Model of an ion on its third red and first blue sidebands with a Stark term and a Kerr term: fifth level of a sector

A doublet (σz = ±1, σ₊ = σ₋† = |↑⟩⟨↓|) couples to an untruncated oscillator a. In units of a's quantum,
H = a†a + σz − 0.1σz a†a + 0.1a†²a² + 0.1(a³σ₊ + a†³σ₋) + 1.5(a†σ₊ + aσ₋).
Enclose the fifth-lowest eigenvalue E among the states that H connects to |0,↓⟩ (no quanta).

Bounds are rounded outwards (lower ones down, upper ones up). Gaps come from the printed numbers.

a³σ₊ annihilates |0,↓⟩, and a†σ₊ and a†³σ₋ alternately generate |0,↓⟩, |1,↑⟩, |4,↓⟩, |5,↑⟩, |8,↓⟩, …. In this chain d(n) = ⟨n|H|n⟩ and β(n) = ⟨n−1|H|n⟩², counting sites from 0.
|4j,↓⟩: d(2j) = 4j − 1 + 0.1(4j) + 0.1(4j)(4j−1) = 1.6j² + 4j − 1, β(2j) = 0.01(4j)(4j−1)(4j−2).
|4j+1,↑⟩: d(2j+1) = (4j+1) + 1 − 0.1(4j+1) + 0.1(4j+1)(4j) = 1.6j² + 4j + 1.9, β(2j+1) = 2.25(4j+1).
Thus d = −1, 1.9, 4.6, 7.5, 13.4, 16.3, 25.4, 28.3, … and β = 0, 2.25, 0.24, 11.25, 3.36, 20.25, 13.2, 29.25, ….

For any weight q > 0, a link can lower the energy by at most qψ(n)² + (β/q)ψ(n−1)², by a completed square. So H ≥ diag R, with R(n) = d(n) − q(n) − β(n+1)/q(n+1) and q(0) = 0. For the tail, q(2j) = 0.0625(4j)(4j−1) and q(2j+1) = 0.4(4j+1) give
R(2j) = 1.6j² + 4j − 1 − 0.0625(4j)(4j−1) − 5.625 = 0.6j² + 4.25j − 6.625,
R(2j+1) = 1.6j² + 4j + 1.9 − 0.4(4j+1) − 0.16(4j+2) = 1.6j² + 1.76j + 1.18.
Beyond site 9, R(n) ≥ R(10) = 29.625 ≥ x = 10.885, so there the pivots of H − x, eliminated inwards by p(n) = d(n) − x − β(n+1)/p(n+1), are at least q(n). From q(10) = 23.75, rounding down:
p(9): 32.615 − 68.4/23.75 → 29.735
p(8): 29.715 − 38.25/29.735 → 28.428
p(7): 17.415 − 33.6/28.428 → 16.233
p(6): 14.515 − 29.25/16.233 → 12.713
p(5): 5.415 − 13.2/12.713 → 4.376
p(4): 2.515 − 20.25/4.376 → −2.113
p(3): −3.385 + 3.36/2.113 → −1.795
p(2): −6.285 + 11.25/1.795 → −0.018
p(1): −8.985 + 0.24/0.018 → 4.348
p(0): −11.885 − 2.25/4.348 → −12.403
With four negative pivots, Sylvester's law of inertia allows at most four levels below x, so E ≥ 10.885.

Cutting the chain after site 9 can only raise each level (Ritz). At x = 10.887, rounding up:
p(9): 32.613 → 32.613
p(8): 29.713 − 38.25/32.613 → 28.541
p(7): 17.413 − 33.6/28.541 → 16.236
p(6): 14.513 − 29.25/16.236 → 12.712
p(5): 5.413 − 13.2/12.712 → 4.375
p(4): 2.513 − 20.25/4.375 → −2.115
p(3): −3.387 + 3.36/2.115 → −1.798
p(2): −6.287 + 11.25/1.798 → −0.03
p(1): −8.987 + 0.24/0.03 → −0.987
p(0): −11.887 + 2.25/0.987 → −9.607
Five are negative, so E < 10.887.

Likewise, with more digits and enough sites to converge, for levels 1 to 6:
level | uncoupled | lower | upper
1 | −1 | −1.6437 | −1.6436
2 | 1.9 | 2.0234 | 2.0235
3 | 4.6 | 2.7956 | 2.7957
4 | 7.5 | 8.5711 | 8.5712
5 | 13.4 | 10.8863 | 10.8864
6 | 16.3 | 17.9373 | 17.9374
Levels 2 and 3 stay at least 0.772 apart.

Levels 4 to 6 have the mean spacing D ≈ 4.68. Each row is a separate certificate, whose pivots keep more digits than the worked ones.
last site kept | lower (pivots) | upper (chain cut there) | gap/D | time
4 | 10.58 | 14.03 | 0.74 | 4 ms
5 | 10.72 | 11.18 | 0.098 | 4 ms
6 | 10.76 | 10.93 | 0.036 | 5 ms
8 | 10.88579 | 10.88646 | 1.4e-4 | 4 ms
9 | 10.886328 | 10.886340 | 2.6e-6 | 4 ms
11 | 10.8863341919 | 10.8863342005 | 1.8e-9 | 6 ms

The uncertified eigenvector's largest weights are 34% on |5,↑⟩, 27% on |9,↑⟩ and 26% on |8,↓⟩, with ⟨a†a⟩ ≈ 6.95 and ⟨σz⟩ ≈ 0.241.